Sharing the kinetic energy among the terms of the potential 0.5r + 2r^(3/2) + r⁴ in two dimensions

In the continuum in two dimensions, H = −∇² + V(r) (ħ = 1, mass ½), with V(r) = 0.5r + 2r^(3/2) + r⁴. Bound the lowest level E for |m| = 1, |m| = 2 and |m| = 4 by splitting H into three one-term problems. Errors, in brackets, are relative to the kinetic energy.

Bounds are rounded outwards (lower ones down, upper ones up), and the scaled levels ε are rounded down. Errors come from the printed numbers.

Give each term a share x of T = −∇². The lowest level of a sum is at least the sum of the lowest levels, which by scaling are 0.5^(2/3) x^(1/3) ε for 0.5r, 2^(4/7) x^(3/7) ε for 2r^(3/2) and x^(2/3) ε for r⁴. Each ε is the level for coefficients of unit size. It depends on λ, where the centrifugal term is (λ² − ¼)/r². Validated node counts bound ε from below. The best shares make ⟨T⟩ equal in the pieces' own ground states. Next, λ²/r² can have its own shares y, so that a piece's kinetic part is proportional to x(−d²/dr² − 1/(4r²)) + yλ²/r², and its own λ is λ√(y/x). The best y make the pieces agree on ⟨1/r²⟩ too. Moments are uncertified, as is a piece's slack, which is its energy in the true state minus its lowest level. Errors are measured from the middle of the true level's interval.

For |m| = 1, λ = 1, and the true level has 7.84292 < E < 7.84293, ⟨T⟩ ≈ 4.23 and ⟨1/r²⟩ ≈ 2.04. With ε = 2.87209, 3.49335 and 5.39422, equal shares give 1.2545 + 3.2417 + 2.5933, or E ≥ 7.08 (18%), and ⟨T⟩ ≈ 1.25, 4.17 and 5.19. Shares 0.0541, 0.326 and 0.6199 give 0.684296 + 3.210985 + 3.921718, or E ≥ 7.816 (0.64%), with ⟨T⟩ ≈ 4.22, 4.22 and 4.22, and ⟨1/r²⟩ ≈ 2.24, 2.17 and 1.94. With both kinds of share:
term | x | y | own λ | ε | level | ⟨1/r²⟩ | share of slack
0.5r | 0.044 | 0.0653 | 1.2182 | 3.09026 | 0.6873 | 2.04 | 15%
2r^(3/2) | 0.29 | 0.37 | 1.1295 | 3.69196 | 3.2276 | 2.04 | 55%
r⁴ | 0.666 | 0.5647 | 0.92081 | 5.13328 | 3.9148 | 2.04 | 30%
This sums to E ≥ 7.829 (0.33%), so y removes 48% of the error. The radial function r exp(−½(r/b)²) has ⟨H⟩ ≈ 2/b² + 0.66467b + 3.21672b^(3/2) + 6b⁴. At b = 0.686 that is 4.2499 + 0.4560 + 1.8277 + 1.3288, so E ≤ 7.863 (0.47%). The radial function r exp(−½(r/b)^2.2) has ⟨H⟩ ≈ 2.3805/b² + 0.613032b + 2.83945b^(3/2) + 4.138b⁴. At b = 0.75 that is 4.23200 + 0.45977 + 1.84428 + 1.30929, so E ≤ 7.8454 (0.059%).

For |m| = 2, λ = 2, and the true level has 12.04969 < E < 12.04970, ⟨T⟩ ≈ 6.74 and ⟨1/r²⟩ ≈ 1.09. With ε = 3.8175, 4.98674 and 8.92808, equal shares give 1.667 + 4.628 + 4.292, or E ≥ 10.58 (22%), and ⟨T⟩ ≈ 1.67, 5.95 and 8.58. Shares 0.0411, 0.268 and 0.6909 give 0.8299 + 4.2145 + 6.9775, or E ≥ 12.021 (0.43%), with ⟨T⟩ ≈ 6.73, 6.74 and 6.73, and ⟨1/r²⟩ ≈ 1.17, 1.15 and 1.06. With both kinds of share:
term | x | y | own λ | ε | level | ⟨1/r²⟩
0.5r | 0.03 | 0.0475 | 2.5166 | 4.26211 | 0.83428 | 1.09
2r^(3/2) | 0.22 | 0.298 | 2.3277 | 5.45937 | 4.23976 | 1.09
r⁴ | 0.75 | 0.6545 | 1.8683 | 8.43933 | 6.96651 | 1.09
This sums to E ≥ 12.0405 (0.14%), so y removes 68% of the error. The radial function r² exp(−½(r/b)^2.3) has ⟨H⟩ ≈ 4.01302/b² + 0.723635b + 3.58251b^(3/2) + 6.56231b⁴. At b = 0.771 that is 6.75091 + 0.55792 + 2.42532 + 2.31886, so E ≤ 12.0531 (0.051%).

For |m| = 4, λ = 4, and the true level has 21.23811 < E < 21.23812, ⟨T⟩ ≈ 12.4 and ⟨1/r²⟩ ≈ 0.604. With ε = 5.42902, 7.78024 and 17.0776, equal shares give 2.37 + 7.22 + 8.21, or E ≥ 17.8 (28%), and ⟨T⟩ ≈ 2.37, 9.28 and 16.4. Shares 0.0278, 0.2 and 0.7722 give 1.0361 + 5.8003 + 14.3741, or E ≥ 21.210 (0.23%), with ⟨T⟩ ≈ 12.4, 12.4 and 12.4, and ⟨1/r²⟩ ≈ 0.637, 0.629 and 0.597. With both kinds of share:
term | x | y | own λ | ε | level | ⟨1/r²⟩
0.5r | 0.018 | 0.0308 | 5.2324 | 6.30987 | 1.04174 | 0.604
2r^(3/2) | 0.15 | 0.216 | 4.8000 | 8.84871 | 5.83168 | 0.605
r⁴ | 0.832 | 0.7532 | 3.8059 | 16.2327 | 14.35951 | 0.604
This sums to E ≥ 21.2329 (0.042%), so y removes 81% of the error. The radial function r⁴ exp(−½(r/b)^2.3) has ⟨H⟩ ≈ 7.078471/b² + 0.920813b + 5.08298b^(3/2) + 14.7498b⁴. At b = 0.755 that is 12.41783 + 0.69521 + 3.33456 + 4.79263, so E ≤ 21.2403 (0.018%).